Ground state of 4 logarithmic charges on the half-line x > −6 beside 2 fixed charges

4 classical unit charges move on the half-line x > −6, with the pair energy −ln|x − x′|. Each also has the energy U(x) = x − ln|x + 6| − ln|x|, from a uniform field, a charge 1 fixed at −6 and a charge 1 fixed at 0. Find the lowest energy E₀, and how many charges lie on each side of 0.

Bounds, including the cost of any other n, are rounded outwards (lower ones down, upper ones up). Gaps come from the printed bounds.

With the order fixed, and the number n of charges left of 0, every term is convex, so the energy lies above its tangent plane and a stationary point is that sector's minimum. Following Stieltjes, let y = Π(x − x_i). The force on x_i from the other mobile charges is y″/(2y′), and must equal U′ = 1 − 1/(x + 6) − 1/x. So (x² + 6x)y″ + (−2x² − 8x + 12)y′ vanishes at all 4 zeros of y, and is a multiple of y. The leading power fixes the factor as −8x + λ, with λ still free.

Moving −8xy to the left leaves a tridiagonal eigenvalue problem for λ:
1 ↦ 8x
x ↦ 6x² − 8x + 12
x² ↦ 4x³ − 14x² + 36x
x³ ↦ 2x⁴ − 18x³ + 72x²
x⁴ ↦ −20x⁴ + 120x³
The leading minors of λ minus this matrix, by the three-term recursion, are
λ
λ² + 8λ − 96
λ³ + 22λ² − 200λ − 1344
λ⁴ + 40λ³ − 92λ² − 7248λ + 3456
λ⁵ + 60λ⁴ + 468λ³ − 14368λ² − 93504λ + 391680

The last has 5 real roots. Each gives a y with a different n, as isolating its zeros in interval arithmetic shows, so every sector is covered. Σx and E use the unrounded zeros.
λ | Σx | zeros | n | E, at least
−42.221 | 11.111 | 0.425, 1.456, 3.202, 6.028 | 0 | −5.8365
−24.622 | 2.311 | −5.368, 0.636, 2.168, 4.875 | 1 | −16.2007
−9.453 | −5.274 | −5.57, −4.443, 1.089, 3.65 | 2 | −22.6659
2.997 | −11.499 | −5.657, −4.811, −3.328, 2.297 | 3 | −25.8730
13.298 | −16.649 | −5.705, −4.995, −3.827, −2.122 | 4 | −26.316991
Each sector attains its E, so −26.316991 ≤ E₀ ≤ −26.316990, with n = 4. Any other n costs at least 0.44 more. For n = 4, y ≈ x⁴ + 16.65x³ + 100.3x² + 256.4x + 231.4.

Cluster bounds, for comparison. Averaging over all subsets of m charges, E is 12/(m(m − 1)) times the mean energy of a subset in the weaker field tU, with t = (m − 1)/3. The same equation gives a subset's minimum. The last column is the gap per pair, relative to the unit coupling.
m | t | best positions | minimum | factor | lower bound | gap
2 | 1/3 | −5.554, −2.727 | −4.83155 | 6 | −28.990 | 45%
3 | 2/3 | −5.655, −4.474, −2.338 | −13.59340 | 2 | −27.187 | 15%